Anticommuting sets for a cluster–Ising model on an infinite chain of period three

Each site has a spin ½ with Pauli matrices X, Y, Z, and a string is a product of these. H is the sum of h over all shifts of the site numbers by multiples of 3. Enclose the ground-state energy per cell, e₀, for
  (a) h = −4Z₃X₄Z₅ − Z₁X₂Z₃ − 3Z₂X₃Z₄ − 2Z₁Z₂ − 3Z₂Z₃ − 3Z₃Z₄
  (b) h = −Z₃X₄Z₅ − 4Z₁X₂Z₃ − 3Z₂X₃Z₄ + X₁X₂ − X₂X₃ + X₃X₄
  (c) h = −2Z₃X₄Z₅ − 2Z₁X₂Z₃ − 2Z₂X₃Z₄ − Z₁Z₂ − 4Z₂Z₃ − 4Z₃Z₄

Bounds are rounded outwards (lower ones down, upper ones up). Percentages come from the rounded numbers as printed.

(a) Giving each term its own lowest eigenvalue, e₀ ≥ −16. After averaging the state over shifts, a string and its shifts have the same mean. These terms anticommute:
  Z₃X₄Z₅ with Z₃Z₄, Z₄Z₅
  Z₁X₂Z₃ with Z₁Z₂, Z₂Z₃
  Z₂X₃Z₄ with Z₂Z₃, Z₃Z₄
A sum Σ aP of mutually anticommuting strings squares to Σ a², so it is at least −√(Σ a²). Splitting the terms into such groups,
  −2Z₁Z₂ − Z₁X₂Z₃ ≥ −√(4 + 1) = −√5
  −3Z₂Z₃ − 3Z₂X₃Z₄ ≥ −√(9 + 9) = −3√2
  −3Z₃Z₄ − 4Z₃X₄Z₅ ≥ −√(9 + 16) = −5
and e₀ ≥ −5 − 3√2 − √5 ≥ −11.4788.

Putting a = ⟨P⟩ gives Σ⟨P⟩² ≤ 1 on any such set. These inequalities can be added with weights, even where the sets overlap. The weighted sets
  1 × {Z₁X₂Z₃, Z₁Z₂}
  3 × {Z₂X₃Z₄, Z₂Z₃}
  3 × {Z₃X₄Z₅, Z₃Z₄}
  1 × {Z₃X₄Z₅, Z₄Z₅}
add up to 4⟨Z₃X₄Z₅⟩² + ⟨Z₁X₂Z₃⟩² + 3⟨Z₂X₃Z₄⟩² + 2⟨Z₁Z₂⟩² + 3⟨Z₂Z₃⟩² + 3⟨Z₃Z₄⟩² ≤ 8. By Cauchy–Schwarz, with each squared coupling divided by its coefficient in that sum,
  ⟨h⟩² ≤ 8·(16/4 + 1 + 9/3 + 4/2 + 9/3 + 9/3) = 128,
so e₀ ≥ −8√2 ≥ −11.3138.

For an upper bound, take the state (unnormalized, with Z = 1 on ↑), repeated every three sites:
  |↓↑↑⟩ − |↓↑↓⟩ − 2|↓↓↑⟩ − 5|↓↓↓⟩ on sites 2, 3 and 4, with ⟨Z₂⟩ = −1, ⟨Z₄⟩ = −21/31, ⟨X₂Z₃⟩ = 0, ⟨Z₂Z₃⟩ = 27/31, ⟨Z₃X₄⟩ = −22/31, ⟨Z₃Z₄⟩ = 21/31, ⟨Z₂X₃Z₄⟩ = 14/31
A term's mean is the product of its parts' means in the blocks. This gives ⟨h⟩ = −4·(−22/31)·(−1) − 3·(14/31) − 2·(−21/31)·(−1) − 3·(27/31) − 3·(21/31) = −316/31 ≤ −10.1935.

Hence −11.3138 ≤ e₀ ≤ −10.1935, a gap of 11% of the trial energy's depth below the spectrum's mean (at 0). A ring of 12 sites gives −10.438 (uncertified).

(b) Term by term, e₀ ≥ −11. These terms anticommute:
  Z₃X₄Z₅ with X₂X₃, X₃X₄, X₄X₅, X₅X₆
  Z₁X₂Z₃ with X₁X₂, X₂X₃, X₃X₄
  Z₂X₃Z₄ with X₁X₂, X₂X₃, X₃X₄, X₄X₅
  X₃X₄ with Z₄X₅Z₆
Grouping the terms,
  X₁X₂ − 4Z₁X₂Z₃ ≥ −√(1 + 16) = −√17
  −X₂X₃ − 3Z₂X₃Z₄ ≥ −√(1 + 9) = −√10
  X₃X₄ − Z₃X₄Z₅ ≥ −√(1 + 1) = −√2
and e₀ ≥ −√2 − √10 − √17 ≥ −8.6996.

The weighted sets
  4 × {Z₁X₂Z₃, X₁X₂}
  8 × {Z₁X₂Z₃, X₃X₄}
  4 × {Z₂X₃Z₄, X₁X₂}
  5 × {Z₂X₃Z₄, X₂X₃}
  3 × {Z₃X₄Z₅, X₂X₃}
add up to 3⟨Z₃X₄Z₅⟩² + 12⟨Z₁X₂Z₃⟩² + 9⟨Z₂X₃Z₄⟩² + 8⟨X₁X₂⟩² + 8⟨X₂X₃⟩² + 8⟨X₃X₄⟩² ≤ 24. By Cauchy–Schwarz,
  ⟨h⟩² ≤ 24·(1/3 + 16/12 + 9/9 + 1/8 + 1/8 + 1/8) = 73,
so e₀ ≥ −√73 ≥ −8.5441.

For an upper bound, take the uniform mixture with Z₁X₂Z₃ = Z₂X₃Z₄ = Z₃X₄Z₅ = 1, repeated every three sites. Only products of the fixed strings have nonzero means, so ⟨X₁X₂⟩ = ⟨X₂X₃⟩ = ⟨X₃X₄⟩ = 0. This gives ⟨h⟩ = −1 − 4 − 3 = −8.

Hence −8.5441 ≤ e₀ ≤ −8, a gap of 6.8% of the trial energy's depth below the spectrum's mean (at 0). A ring of 12 sites gives −8.146.

(c) Term by term, e₀ ≥ −15. These terms anticommute:
  Z₃X₄Z₅ with Z₃Z₄, Z₄Z₅
  Z₁X₂Z₃ with Z₁Z₂, Z₂Z₃
  Z₂X₃Z₄ with Z₂Z₃, Z₃Z₄
Grouping the terms,
  −Z₁Z₂ − 2Z₁X₂Z₃ ≥ −√(1 + 4) = −√5
  −4Z₂Z₃ − 2Z₂X₃Z₄ ≥ −√(16 + 4) = −2√5
  −4Z₃Z₄ − 2Z₃X₄Z₅ ≥ −√(16 + 4) = −2√5
and e₀ ≥ −5√5 ≥ −11.1804.

The weighted sets
  1 × {Z₁X₂Z₃, Z₁Z₂}
  2 × {Z₁X₂Z₃, Z₂Z₃}
  2 × {Z₂X₃Z₄, Z₂Z₃}
  1 × {Z₂X₃Z₄, Z₃Z₄}
  3 × {Z₃X₄Z₅, Z₃Z₄}
add up to 3⟨Z₃X₄Z₅⟩² + 3⟨Z₁X₂Z₃⟩² + 3⟨Z₂X₃Z₄⟩² + ⟨Z₁Z₂⟩² + 4⟨Z₂Z₃⟩² + 4⟨Z₃Z₄⟩² ≤ 9. By Cauchy–Schwarz,
  ⟨h⟩² ≤ 9·(4/3 + 4/3 + 4/3 + 1 + 16/4 + 16/4) = 117,
so e₀ ≥ −3√13 ≥ −10.8167.

For an upper bound, start from the uniform mixture with Z₁Z₂ = Z₂Z₃ = Z₃Z₄ = 1, repeated every three sites. With c = cos θ and s = sin θ, U = exp(iθG/2) has U†PU = cP + i·sPG if P anticommutes with G. Apply U, with all its repeats, in turn for
  G = Z₃Y₄, c₁ = 12/13, s₁ = −5/13
  G = Z₁Y₂, c₂ = 12/13, s₂ = −5/13
  G = Y₃Z₄, c₃ = 40/41, s₃ = −9/41
Only products of the fixed strings have nonzero means in the starting state, so ⟨Z₃X₄Z₅⟩ = −s₁ = 5/13, ⟨Z₁X₂Z₃⟩ = −s₂c₃ = 200/533, ⟨Z₂X₃Z₄⟩ = −c₂s₃ = 108/533, ⟨Z₁Z₂⟩ = c₁c₂ = 144/169, ⟨Z₂Z₃⟩ = c₂c₃ = 480/533, ⟨Z₃Z₄⟩ = c₁c₃ = 480/533. This gives ⟨h⟩ = −2·(5/13) − 2·(200/533) − 2·(108/533) − 144/169 − 4·(480/533) − 4·(480/533) ≤ −9.9815.

Hence −10.8167 ≤ e₀ ≤ −9.9815, a gap of 8.4% of the trial energy's depth below the spectrum's mean (at 0). A ring of 12 sites gives −10.096.